Two-sided bounds on the three lowest P° levels of charges −3, −1, +6 with masses 1, 4, ∞

Particles 1, 2 and 3 have charges −3, −1, +6 and masses 1, 4, ∞, and move in continuous space. With ħ = 1,
H = p₁²/2 + p₂²/8 − 18/r₁ − 6/r₂ + 3/r₁₂,
where r₁ and r₂ are measured from particle 3.
The P° sector has L = 1 and odd parity. Its continuum starts at E∞ = −162, the 1s energy of the pair (1, 3). Enclose its lowest levels E₁ ≤ E₂ ≤ E₃, relative to the binding energies Bₖ = E∞ − Eₖ.

Bounds and the final ranges are rounded outwards (lower ends down, upper ends up). Gaps, shortfalls and percentages in the text come from the printed numbers, unless stated otherwise.

Dropping the repulsion. Removing the positive term 3/r₁₂ lowers every level and leaves the hydrogenic energies −162/n₁² − 72/n₂², of which those with both particles above 1s lie in the continuum. So E₁ ≥ −180.000 (1s2p), E₂ ≥ −170.000 (1s3p), E₃ ≥ −166.500 (1s4p) and E₄ ≥ −164.880 (1s5p). Particle 1's orbital is named first. The radial functions begin 1s ∝ exp(−18r₁), 2p ∝ r₂ exp(−12r₂), 3p ∝ r₂(1 − 4r₂) exp(−8r₂), 4p ∝ r₂(1 − 6r₂ + 7.2r₂²) exp(−6r₂) and 5p ∝ r₂(1 − 7.2r₂ + 13.8r₂² − 7.37r₂³) exp(−4.8r₂).

Bazley's projection. Part of the repulsion can be put back: summed over the lowest j of these states, Cauchy–Schwarz gives 1/r₁₂ ≥ Σ |m⟩(D⁻¹)ₘₙ⟨n| with Dₘₙ = ⟨m|r₁₂|n⟩. For 1s2p, 1s3p, 1s4p and 1s5p,
D ≈ [0.226, −0.0696, −0.0285, −0.0171; −0.0696, 0.529, −0.154, −0.0627; −0.0285, −0.154, 0.963, −0.264; −0.0171, −0.0627, −0.264, 1.52],
3D⁻¹ ≈ [14.1, 2.15, 0.870, 0.398; 2.15, 6.37, 1.22, 0.499; 0.870, 1.22, 3.52, 0.671; 0.398, 0.499, 0.671, 2.12],
whose diagonal keeps 83%, 83%, 81% and 75% of their mean repulsions 17.0, 7.69, 4.37 and 2.81. Adding such a matrix, unrounded, to the j energies and diagonalizing gives the bounds below, for some of the j tried. States left out keep their energies, and are named in brackets where they set a bound.
j | up to | E₁ ≥ | E₂ ≥ | E₃ ≥ | E₄ ≥
1 | 1s2p | −170.000 (1s3p) | −166.732 | −166.500 (1s4p) | −164.880 (1s5p)
2 | 1s3p | −167.227 | −166.500 (1s4p) | −164.880 (1s5p) | −164.000 (1s6p)
3 | 1s4p | −167.226 | −164.880 (1s5p) | −164.194 | −164.000 (1s6p)
4 | 1s5p | −167.225 | −164.199 | −164.000 (1s6p) | −163.470 (1s7p)
5 | 1s6p | −167.224 | −164.199 | −163.470 (1s7p) | −163.207
6 | 1s7p | −167.223 | −164.199 | −163.207 | −163.125 (1s8p)
7 | 1s8p | −167.223 | −164.199 | −163.207 | −162.889 (1s9p)
8 | 1s9p | −167.222 | −164.199 | −163.207 | −162.762
14 | 1s15p | −167.221 | −164.199 | −163.207 | −162.762

Temple and Lehmann. Take the bound on E₄ as ρ = −162.762. No level lies between E₃ and ρ, so (H − E₃)(H + 162.762) ≥ 0. Any ψ with ⟨H⟩ < −162.762 and variance σ² then gives E₃ ≥ ⟨H⟩ − σ²/(−162.762 − ⟨H⟩). Temple's bound uses the third Rayleigh–Ritz function, and Lehmann's the function that maximizes the right-hand side, among
ψ = [w₂P(Ω) + w₁P(Ω − 2)] exp(−18r₁ − 2.3r₂) + [w₂P(Ω − 1) + w₁P(Ω − 2)] exp(−21r₁ − 21r₂),
where wⱼ = xⱼ + iyⱼ, and each P(n) is any polynomial of degree n in r₁, r₂, r₁₂ (absent for n < 0). For φ = w₂ exp(−18r₁ − 2.3r₂), with θᵢ the angle at particle i,
Hφ/φ ≈ −162.66 − 4.85/r₂ + 3/r₁₂,
[H, r₁₂]φ/φ ≈ −1.5/r₁₂ + 18 cos θ₁ + 0.575 cos θ₂ + 0.25w₁/(w₂r₁₂),
so a factor 1 + 2.4r₁₂ cancels φ's pole at r₁₂ = 0. The table gives the Ritz upper bound, that function's variance, the two lower bounds, and the gap from Lehmann to Ritz.
Ω | terms | Ritz | σ² | Temple | Lehmann | gap/B₃ | seconds
1 | 5 | −136.7 | 5960 | – | – | – | 0.01
2 | 16 | −163.03 | 1.75 | −169.6 | −163.34 | 0.27 | 0.02
3 | 38 | −163.122 | 1.22 | −166.6 | −163.209 | 0.076 | 0.05
4 | 75 | −163.143 | 0.227 | −163.74 | −163.182 | 0.034 | 0.1
5 | 131 | −163.1458 | 0.0218 | −163.203 | −163.1520 | 0.0054 | 0.4
6 | 210 | −163.14604 | 0.00160 | −163.1503 | −163.14662 | 5.1e-4 | 2
Up to Ω = 1 the Ritz value exceeds −162.762, so no lower bound is given. Interval arithmetic certifies −163.14662 ≤ E₃ ≤ −163.14604, and the upper bound gives the scale B₃ ≈ 1.146.

A certificate of 10 terms:
ψ = (1 − 5.7r₂² − 0.028r₂r₁₂ + 3.7r₂³ + 0.02r₂²r₁₂) w₂ exp(−18r₁ − 2.3r₂) + (1.9 + 11r₂ + 120r₂r₁₂ + 120r₁r₁₂ − 38r₁₂²) w₂ exp(−21r₁ − 21r₂)
has ⟨H⟩ ≈ −162.9427 and σ² ≈ 0.0490. Subtracting 0.0490/0.1807 gives E₃ ≥ −163.214, which is 0.059 B₃ short of the upper bound. Refitting without each term in turn, with unrounded coefficients, multiplies the shortfall by 2.7, 5.4, 1.0, 8.2, 1.1, 1.2, 1.0, 1.2, 1.3, 1.1. With so few terms the bound is still weaker than Bazley's −163.207.

What mattered for E₃. With the space at Ω = 4 restricted in one way at a time, the unrounded bounds lie this far from the unrounded Ritz value at Ω = 6, in units of B₃:
restriction | terms | Ritz above | Lehmann below
full space | 75 | 0.0021 | 0.031
without exp(−21r₁ − 21r₂) | 45 | 0.011 | 0.061
no r₁₂ in P | 37 | 0.0052 | 0.060
even powers of r₁₂ in P | 49 | 0.0029 | 0.056
P linear in r₁₂ | 59 | 0.0022 | 0.048
P quadratic in r₁₂ | 70 | 0.0021 | 0.033
only the factor w₂ | 55 | 0.0023 | 0.040
exact cusps for each factor and exponential | 46 | 0.068 | 0.081

Level 2. The lower bound on E₃, rounded down, now serves as ρ = −163.147, with
ψ = [w₂P(Ω) + w₁P(Ω − 2)] exp(−18r₁ − 6.8r₂) + [w₂P(Ω − 1) + w₁P(Ω − 2)] exp(−21r₁ − 21r₂). Its first term has Hφ/φ ≈ −167.78 − 2.6/r₂ + 3/r₁₂.
Ω | terms | Ritz | σ² | Temple | Lehmann | gap/B₂ | seconds
1 | 5 | −162.4 | 86.4 | – | – | – | 0.01
2 | 16 | −163.82 | 16.7 | −189 | −166.4 | 1.3 | 0.02
3 | 38 | −164.01 | 3.14 | −167.7 | −164.32 | 0.15 | 0.05
4 | 75 | −164.045 | 0.480 | −164.58 | −164.071 | 0.013 | 0.1
5 | 131 | −164.0486 | 0.0569 | −164.112 | −164.0509 | 0.0011 | 0.4
6 | 210 | −164.04904 | 0.00533 | −164.0550 | −164.04926 | 1.1e-4 | 2
Up to Ω = 1 the Ritz value exceeds −163.147, so no lower bound is given. So −164.04926 ≤ E₂ ≤ −164.04904, and the upper bound gives the scale B₂ ≈ 2.049.

A certificate of 9 terms:
ψ = (1 − 3.4r₂ + 15r₂² + 0.056r₁r₁₂ − 29r₂³) w₂ exp(−18r₁ − 6.8r₂) + (−27r₁r₂ + 43r₂r₁₂ + 40r₁r₁₂ − 15r₁₂²) w₂ exp(−21r₁ − 21r₂)
has ⟨H⟩ ≈ −164.055 and σ² ≈ 0.817. Subtracting 0.817/0.908 gives E₂ ≥ −164.96, which is 0.44 B₂ short of the upper bound. Refitted without each term in turn, the shortfall grows by factors of 1.9, 1.4, 1.7, 1.0, 3.0, 1.3, 1.5, 1.6, 1.3. With so few terms the bound is still weaker than Bazley's −164.199.

Uncertified moments of three trial functions for E₂, where a cusp is the mean logarithmic slope of ψ at contact:
function | Ritz, Ω = 2 | Lehmann, Ω = 2 | Ritz, Ω = 6
⟨r₁⟩ | 0.08365 | 0.08334 | 0.08339
⟨r₂⟩ | 0.7828 | 0.7774 | 1.013
⟨r₁₂⟩ | 0.7890 | 0.7819 | 1.018
⟨1/r₁₂⟩ | 1.781 | 1.396 | 1.367
cusp in r₁ (Kato's value: −18) | −17.95 | −18.00 | −18.00

Level 1. The lower bound on E₂, rounded down, now serves as ρ = −164.05, with
ψ = [w₂P(Ω) + w₁P(Ω − 2)] exp(−18r₁ − 10r₂) + [w₂P(Ω − 1) + w₁P(Ω − 2)] exp(−21r₁ − 21r₂). Its first term has Hφ/φ ≈ −174.5 − 1/r₂ + 3/r₁₂.
Ω | terms | Ritz | σ² | Temple | Lehmann | gap/B₁ | seconds
0 | 1 | −165.057 | 77.1 | −242 | −242 | 17 | 0.01
1 | 5 | −166.459 | 31.5 | −180 | −172.2 | 1.2 | 0.01
2 | 16 | −166.640 | 4.55 | −168.4 | −167.25 | 0.13 | 0.03
3 | 38 | −166.655 | 0.478 | −166.84 | −166.734 | 0.017 | 0.06
4 | 75 | −166.6559 | 0.0462 | −166.674 | −166.6647 | 0.0019 | 0.2
5 | 131 | −166.65603 | 0.00438 | −166.6578 | −166.65696 | 2.0e-4 | 0.6
6 | 210 | −166.65604 | 5.61e-4 | −166.65626 | −166.65617 | 2.8e-5 | 2
At Ω = 2, by the unrounded values, Lehmann gives up about 0.028 in ⟨H⟩ to cut σ² from 4.55 to 1.62. So −166.65617 ≤ E₁ ≤ −166.65604, and the upper bound gives the scale B₁ ≈ 4.656.

A certificate of 8 terms:
ψ = (r₂ − 0.49r₁r₂ + 0.5r₁r₁₂ + 4.1r₂³) w₂ exp(−18r₁ − 10r₂) + (0.16 + 0.32r₁ + 3.4r₂r₁₂ + 2.8r₁r₁₂) w₂ exp(−21r₁ − 21r₂)
has ⟨H⟩ ≈ −166.575 and σ² ≈ 2.24. Subtracting 2.24/2.525 gives E₁ ≥ −167.47, which is 0.17 B₁ short of the upper bound. Refitted without each term in turn, the shortfall grows by factors of 3.7, 1.6, 1.6, 1.8, 2.6, 1.3, 2.0, 1.3. With so few terms the bound is still weaker than Bazley's −167.221.

Where the slack in E₁ is. By quadrature, each range of the larger distance holds these shares of the Ritz function's probability and variance:
max(r₁, r₂) | probability at Ω = 4 | σ² at Ω = 2 | σ² at Ω = 4
below 0.03 | < 0.1% | 4.7% | 8.3%
0.03 to 0.1 | 0.8% | 40.2% | 21.5%
0.1 to 0.4 | 55.7% | 37.5% | 53.3%
0.4 to 1 | 43.0% | 17.3% | 10.6%
above 1 | 0.5% | 0.3% | 6.3%

Bazley's slack. At j = 14, with an eigenvector of about 0.861 1s2p − 0.507 1s3p − 0.032 1s4p − 0.020 1s5p + …, the bound E₁ ≥ −167.221 falls short of the best upper bound by 0.12 B₁. By the unrounded bounds, adding the single state 2s2p recovers 4.0% of the shortfall, 2p2s 6.0%, 2s3p 0.053%, 2p3s 0.057%, 2p3d 6.8% and 3s2p 0.32%. These gains needn't add, and these states together recover 16%.

What follows. Far out, particle 2 feels −3/r and has reduced mass 4, so B = 18/ν² defines an effective quantum number ν. The last 3 columns show how far each lower bound falls short of the best upper one, divided by that level's scale.
k | Bₖ | ν | no repulsion | Bazley | Lehmann
1 | 4.65604 to 4.65617 | 1.966 to 1.967 | 2.9 | 0.12 | 2.8e-5
2 | 2.04904 to 2.04926 | 2.963 to 2.964 | 2.9 | 0.073 | 1.1e-4
3 | 1.14604 to 1.14662 | 3.962 to 3.964 | 2.9 | 0.053 | 5.1e-4